Lowest level of a nonomino with attractive walls

· · A · ·
B · C · ·
D E F G H
· · I · ·

In the union of these 9 unit squares, a particle has the energy ∫|∇ψ|² + ∮αψ², so that ∂ψ/∂n + αψ = 0 on the boundary. Here α = −0.5 on every wall. Bound the lowest eigenvalue λ, in the continuum. Then bound the probabilities of some well-occupied squares.

Bounds, including those on probabilities, are rounded outwards (lower ones down, upper ones up). Gaps and the probabilities' ranges come from the printed bounds.

A constant ψ gives λ ≤ (−0.5×20)/9 = −10/9. Along a straight run of squares, the energy per unit probability is at least the lowest level of an interval with the same length and end coefficients.

direction | runs | length | α at the ends | level ≥
along x | A, B, C, I | 1 | −0.5, −0.5 | −1.0892
along x | DEFGH | 5 | −0.5, −0.5 | −0.3176
along y | ACFI | 4 | −0.5, −0.5 | −0.3599
along y | BD | 2 | −0.5, −0.5 | −0.5956
along y | E, G, H | 1 | −0.5, −0.5 | −1.0892

No square's two runs are cheaper than B's, so slicing gives λ ≥ −1.6848.

From above, try a piecewise bilinear ψ with these corner values:

 ·  · 19 19  ·  ·
18 18 12 12  ·  ·
12 10  7  8 12 20
14  9  8  8 12 20
 ·  · 13 13  ·  ·

Summed over A to I, ∫|∇ψ|² = (294 + 304 + 124 + 84 + 28 + 4 + 96 + 384 + 150)/6 = 734/3 and ∫ψ² = (8796 + 7720 + 3484 + 4596 + 2614 + 2164 + 3648 + 9408 + 4044)/36 = 23237/18. The integral of ψ² is 11294/3 where α = −0.5. So λ ≤ −29478/23237 ≤ −1.268.

Hersch's method gives each shared edge its own number p, and adds p∫ψ² over that edge to the energy on one side and −p∫ψ² on the other, which changes nothing in total. Each square then separates into intervals with these Robin coefficients at their ends (α at walls), and λ is at least the lowest square's level. The table gives each interval's two coefficients and its ground state, with rounded constants and coordinates measured within the square, and adds up the exact levels, each rounded down.

square | x ends: ground state | y ends: ground state | level ≥
A | (−0.5, −0.5): cosh(1.04x − 0.52) | (0.45, −0.5): cosh(0.529y + 1.3) | −1.0892 − 0.2796 = −1.3688
B | (−0.5, −0.5): cosh(1.04x − 0.52) | (0.45, −0.5): cosh(0.529y + 1.3) | −1.0892 − 0.2796 = −1.3688
C | (−0.5, −0.5): cosh(1.04x − 0.52) | (0.33, −0.45): cosh(0.529y + 0.73) | −1.0892 − 0.2795 = −1.3687
D | (−0.5, 0.36): cosh(0.579(1−x) + 0.73) | (−0.5, −0.45): cosh(1.02(1−y) − 0.48) | −0.3354 − 1.0311 = −1.3665
E | (−0.36, 0.16): cosh(0.525(1−x) + 0.31) | (−0.5, −0.5): cosh(1.04y − 0.52) | −0.2757 − 1.0892 = −1.3649
F | (−0.16, −0.33): cosh(0.721x − 0.23) | (−0.45, −0.33): cosh(0.915(1−y) − 0.38) | −0.5193 − 0.8382 = −1.3575
G | (0.33, −0.45): cosh(0.529x + 0.73) | (−0.5, −0.5): cosh(1.04y − 0.52) | −0.2795 − 1.0892 = −1.3687
H | (0.45, −0.5): cosh(0.529x + 1.3) | (−0.5, −0.5): cosh(1.04y − 0.52) | −0.2796 − 1.0892 = −1.3688
I | (−0.5, −0.5): cosh(1.04x − 0.52) | (−0.5, 0.45): cosh(0.529(1−y) + 1.3) | −1.0892 − 0.2796 = −1.3688

Hence λ ≥ −1.3688, set by A, B, H and I. Subdividing tightens this. Each row below uses the optimal p on its grid for the lower bound, and Rayleigh–Ritz with piecewise biquadratic functions for the upper one. Graded parts grow as 1:3:5:… from both ends.

parts per side | numbers p | functions | lower | upper | gap/(−upper) | time
1 | 8 | 57 | −1.3678 | −1.3632 | 0.34% | 10 ms
2 equal | 52 | 185 | −1.3654 | −1.3636 | 0.13% | 20 ms
4 graded | 248 | 657 | −1.36432 | −1.36382 | 0.037% | 40 ms
8 graded | 1072 | 2465 | −1.36399 | −1.36385 | 0.010% | 0.1 s
16 graded | 4448 | 9537 | −1.363898 | −1.363865 | 0.0024% | 0.5 s

Add a potential ±v where the ground state has probability P. As a trial state it gives λ(±v) ≤ λ ± vP, so with λ ≤ −1.363865, Hersch's lower bounds on λ(+v) and λ(−v) confine P.

place | v | λ(+v) ≥ | λ(−v) ≥ | proved range of P | best trial state
H | 0.01 | −1.361982 | −1.365998 | 18.8% to 21.4% | 20.1%
A | 0.01 | −1.362129 | −1.365835 | 17.3% to 19.7% | 18.5%
B | 0.01 | −1.362202 | −1.365776 | 16.6% to 19.2% | 17.8%
D | 0.02 | −1.362058 | −1.365917 | 9.0% to 10.3% | 9.6%